Counting the levels of NB¹¹⁺ under −2 at R = 4

An electron in ℝ³ has H = −½Δ − 7/r_A − 5/r_B in atomic units, with A and B fixed 4 apart. How many states, not counting spin, lie below E = −2?

Intervals for energies are rounded outwards (lower ends down, upper ends up). The percentage comes from the printed numbers.

The united atom, of charge 12, has n < 6 there, or 1 + 4 + 9 + 16 + 25 = 55 states. The classical phase space holds 56.3. None of this is a proof.

With ξ = (r_A+r_B)/4, η = (r_B−r_A)/4 and axial angular momentum ±m, 2r_Ar_B(H + 2) splits into
X = −∂(ξ²−1)∂ + m²/(ξ²−1) + 16(ξ²−1) − 48ξ and Y = −∂(1−η²)∂ + m²/(1−η²) + 16(1−η²) − 8η.
Its positive prefactor keeps the number of negative directions, so each pair of eigenvalues with αᵢ + βⱼ < 0 is one level under −2, whose united-atom name has l = j+m and n = i+l+1. On Laguerre and Legendre series X and Y are diagonal plus squares. Dropping all squares gives αᵢ ≥ 8(2i+m+1) − m²/4 − 78 and βⱼ ≥ l(l+1) − 8. Keeping the squares among the first N and L coefficients raises these floors, and setting the other coefficients to zero gives ceilings. That brackets the number of levels at each m:
N | L | m=0 | m=1 | m=2 | m=3 | m=4 | m≥5 | states | time
0 | 0 | 0–33 | 0–24 | 0–17 | 0–10 | 0–5 | 0–2 | 0–149 | 1 ms
2 | 3 | 6–30 | 6–21 | 4–13 | 2–5 | 1 | 0 | 32–110 | 7 ms
3 | 5 | 13–27 | 10–15 | 6–7 | 2 | 1 | 0 | 51–77 | 9 ms
4 | 7 | 16–20 | 10 | 6 | 2 | 1 | 0 | 54–58 | 10 ms
5 | 9 | 17 | 10 | 6 | 2 | 1 | 0 | 55 | 20 ms

Here are the eigenvalues, each certified to a unit in its last place, and the last β with which each α has a negative sum. All of them grow with m, so the first empty m ends the list.
m = 0: α = −48.104, −38.804, −24.876, −7.355, 13.079, …; β = 0.000, 13.091, 14.130, 21.406, 28.629, 38.446, 50.321, …. −48.104 pairs up to 38.446 (1sσ to 6hσ); −38.804 pairs up to 38.446 (2sσ to 7hσ); −24.876 pairs up to 21.406 (3sσ to 6fσ); −7.355 pairs up to 0.000 (4sσ).
m = 1: α = −45.7, −33.1, −17.1, 2.0, …; β = 8.0, 17.6, 21.2, 29.0, 38.7, 50.5, …. −45.7 pairs up to 38.7 (2pπ to 6hπ); −33.1 pairs up to 29.0 (3pπ to 6gπ); −17.1 pairs up to 8.0 (4pπ).
m = 2: α = −42.4, −27.4, −9.4, …; β = 16.0, 23.5, 29.8, 39.3, 51.0, …. −42.4 pairs up to 39.3 (3dδ to 6hδ); −27.4 pairs up to 23.5 (4dδ, 5fδ).
m = 3: α = −38.6, −21.5, …; β = 24.3, 31.7, 40.4, …. −38.6 pairs up to 31.7 (4fφ, 5gφ).
m = 4: α = −34.4, −15.6, …; β = 33.5, 42.1, …. −34.4 pairs up to 33.5 (5gγ).
m = 5: α = −30.0, …; β = 44.1, …. No sum is negative.
That makes exactly 17 + 2×(10 + 6 + 2 + 1) = 55 states.

Compared with the united atom, 6fσ, 6hπ, 6hσ, 6hδ, 6gπ, 6gσ and 7hσ have sunk below −2 while 5sσ, 5pσ, 5pπ, 5dπ, 5dδ and 5fφ have risen above −2. The last level in is 7hσ, in [−2.022, −2.021], and the first out is 5dπ, in [−1.980, −1.979]. Phase space was 2.4% too high.

At R = 2, X's last terms become 4(ξ²−1) − 24ξ, and Y's 4(1−η²) − 4η.
m = 0: α = −34.486, −26.030, −19.045, −9.567, 2.494, …; β = 0.000, 5.119, 8.223, 14.163, 22.098, 32.066, 44.047, …. −34.486 pairs up to 32.066 (1sσ to 6hσ); −26.030 pairs up to 22.098 (2sσ to 6gσ); −19.045 pairs up to 14.163 (3sσ to 6fσ); −9.567 pairs up to 8.223 (4sσ to 6dσ).
m = 1: α = −34.2, −24.8, −15.5, −4.4, 8.9, …; β = 4.1, 8.7, 14.3, 22.2, 32.1, 44.1, …. −34.2 pairs up to 32.1 (2pπ to 6hπ); −24.8 pairs up to 22.2 (3pπ to 6gπ); −15.5 pairs up to 14.3 (4pπ to 6fπ); −4.4 pairs up to 4.1 (5pπ).
m = 2: α = −33.6, −23.0, −12.0, 0.6, …; β = 8.9, 14.7, 22.4, 32.3, 44.2, …. −33.6 pairs up to 32.3 (3dδ to 6hδ); −23.0 pairs up to 22.4 (4dδ to 6gδ); −12.0 pairs up to 8.9 (5dδ).
m = 3: α = −32.613, −20.883, −8.505, …; β = 15.282, 22.873, 32.606, 44.443, …. −32.613 pairs up to 32.606 (4fφ to 6hφ); −20.883 pairs up to 15.282 (5fφ).
m = 4: α = −31.4, −18.6, …; β = 23.5, 33.0, …. −31.4 pairs up to 23.5 (5gγ).
m = 5: α = −30.0, …; β = 33.6, …. No sum is negative.
That makes exactly 18 + 2×(13 + 8 + 4 + 1) = 70 states. From R = 4, the list gains 5fφ, 5dδ, 5dπ, 5pπ, 5pσ, 6hφ, 6gδ, 6fπ and 6dσ but loses 7hσ.

At R = 8, X's last terms become 64(ξ²−1) − 96ξ, and Y's 64(1−η²) − 16η.
m = 0: α = −86.050, −62.200, −33.241, −0.274, 36.137, …; β = 0.000, 29.840, 29.845, 53.893, 54.758, 68.700, 77.399, 90.730, …. −86.050 pairs up to 77.399 (1sσ to 7iσ); −62.200 pairs up to 54.758 (2sσ to 6gσ); −33.241 pairs up to 29.845 (3sσ to 5dσ); −0.274 pairs up to 0.000 (4sσ).
m = 1: α = −75.5, −48.8, −17.7, 17.0, …; β = 16.0, 43.4, 43.5, 62.7, 66.4, 78.5, …. −75.5 pairs up to 66.4 (2pπ to 6hπ); −48.8 pairs up to 43.5 (3pπ to 5fπ); −17.7 pairs up to 16.0 (4pπ).
m = 2: α = −64.6, −35.4, −2.3, …; β = 32.0, 56.5, 57.1, 71.5, …. −64.6 pairs up to 57.1 (3dδ to 5gδ); −35.4 pairs up to 32.0 (4dδ).
m = 3: α = −53.3, −21.9, …; β = 48.0, 68.6, …. −53.3 pairs up to 48.0 (4fφ).
m = 4: α = −41.8, …; β = 64.0, …. No sum is negative.
That makes exactly 16 + 2×(9 + 4 + 1) = 44 states. From R = 4, the list gains 7iσ but loses 5gγ, 5gφ, 5fδ, 6hδ, 6gπ, 6fσ and 7hσ.